Casimir bounds for Fe₁₁ as an 11-site fragment of the body-centred cubic lattice

All 11 sites are Fe³⁺ (s = 5/2). H = Σ J Sᵢ·Sⱼ over 16 bonds (model values, cm⁻¹):
J = 40 on 1–3, 1–4, 2–5, 2–6, 3–6, 3–7, 4–6, 4–7, 5–8, 5–9, 6–8, 6–9, 6–10, 7–10, 8–11, 9–11
Bound E₀, the lowest of its 3.6×10⁸ energies, by splitting H into solvable pieces.

Bounds are rounded outwards (lower ones down, upper ones up). Gaps, the slack and its shares come from the printed numbers.

If H is a sum of pieces, E₀ is at least the sum of their lowest eigenvalues. S(A) sums the spins on the sites A, so S(A)² = Σ s(s+1) + 2Σ Sᵢ·Sⱼ. Two such spins of sizes a and b, coupled to c (written a ⊗ b → c), have S(A)·S(B) = [c(c+1) − a(a+1) − b(b+1)]/2. Images are under the 8 symmetries generated by (8 9), (3 4) and (1 11)(2 10)(3 8)(4 9)(5 7).

Minimizing each bond, E₀ ≥ −16×40×(5/2)×(5/2 + 1) = −5600. That would need S₆·S(2,3,4,8,9,10) = −6×8.75 = −52.5, below its minimum −40.

A star is a site with some of its neighbours. A linear program shares the couplings among stars:
  40 S₆·S(2,3,4,8,9,10) ≥ −40×(5/2)×(15 + 1) = −1600
  40 S₅·S(2,8,9) ≥ −40×(5/2)×(15/2 + 1) = −850; likewise S₇·S(3,4,10)
  40 S₁·S(3,4) ≥ −40×(5/2)×(5 + 1) = −600; likewise S₁₁·S(8,9)
So E₀ ≥ −1600 − 2×850 − 2×600 = −4500. Bicliques such as S(3,4)·S(1,6,7) gain nothing.

Any state's mean energy bounds E₀ from above. A collinear state with 2, 3, 4, 8, 9, 10 down satisfies every bond and gives −16×250 = −4000. In a coupled state Sᵢ acts as gᵢS(A) (projection theorem), with g = 1 at first. Joining A to B adds the energy K times the product S(A)·S(B), where K = Σ J gᵢgⱼ over the bonds between them:
  Align S(1,6,11) to 15/2: g = 1/3.
  Align S(2,8,9) to 15/2: g = 1/3.
  Align S(3,4,10) to 15/2: g = 1/3.
  S(3,4,10) with S₇, 15/2 ⊗ 5/2 → 5: product (30 − 63.75 − 8.75)/2 = −21.25, K = 3×40×(1/3) = 40, energy −850; g scales by (63.75 − 21.25)/30 = 17/12 and −5/12.
  S(2,8,9) with S₅, 15/2 ⊗ 5/2 → 5: product (30 − 63.75 − 8.75)/2 = −21.25, K = 3×40×(1/3) = 40, energy −850; g scales by (63.75 − 21.25)/30 = 17/12 and −5/12.
  S(2,5,8,9) with S(3,4,7,10), 5 ⊗ 5 → 10: product (110 − 30 − 30)/2 = 25, K = 0, energy 0; g scales by 1/2 and 1/2.
  S(1,6,11) with S(2,3,4,5,7,8,9,10), 15/2 ⊗ 10 → 5/2: product (8.75 − 63.75 − 110)/2 = −82.5, K = 10×40×(17/72)×(1/3) = 850/27, energy −23375/9.
So E₀ ≤ −2×850 − 23375/9 = −38675/9, with S = 5/2.

method | certified E₀ | relative gap to −4398.0
16 bonds | ≥ −5600.0 | 27%
+ 85 stars | ≥ −4500.0 | 2.3%
+ 14 bicliques | ≥ −4500.0 | 2.3%
+ mixtures of S(A)², S(B)², S(A)·S(B) on pairs, ≤ 6 connected sites, stars or bicliques (0.2 s) | ≥ −4500.0 | 2.3%
SDP, ⟨O†O⟩ ≥ 0 for O linear in the spins (21 moments, <0.1 s) | ≥ −5600.1 | 27%
SDP, O quadratic (442 moments, 0.4 s) | ≥ −4401.0 | 0.068%
collinear | ≤ −4000.0 | 9.0%
coupled | ≤ −4297.2 | 2.3%
matrix-product state (80 multiplets kept, S = 5/2, 3 s) | ≤ −4398.0 | 0

Uncertified ⟨Sᵢ·Sⱼ⟩, averaged over images, in the matrix-product state (coupled state in brackets): −7.24 (−6.49) on 1–3, −7.17 (−7.08) on 2–5, −6.63 (−6.49) on 2–6, −6.45 (−6.49) on 3–6, −6.91 (−7.08) on 3–7. The last split's slack, −4398 + 4500 = 102, divides among its pieces by how far their means in that state (from unrounded correlations) exceed their minima:
piece | mean | minimum | share with images
40 S₁·S(3,4) | −578.8 | −600 | 42%
40 S₆·S(2,3,4,8,9,10) | −1562 | −1600 | 37%
40 S₅·S(2,8,9) | −839.2 | −850 | 21%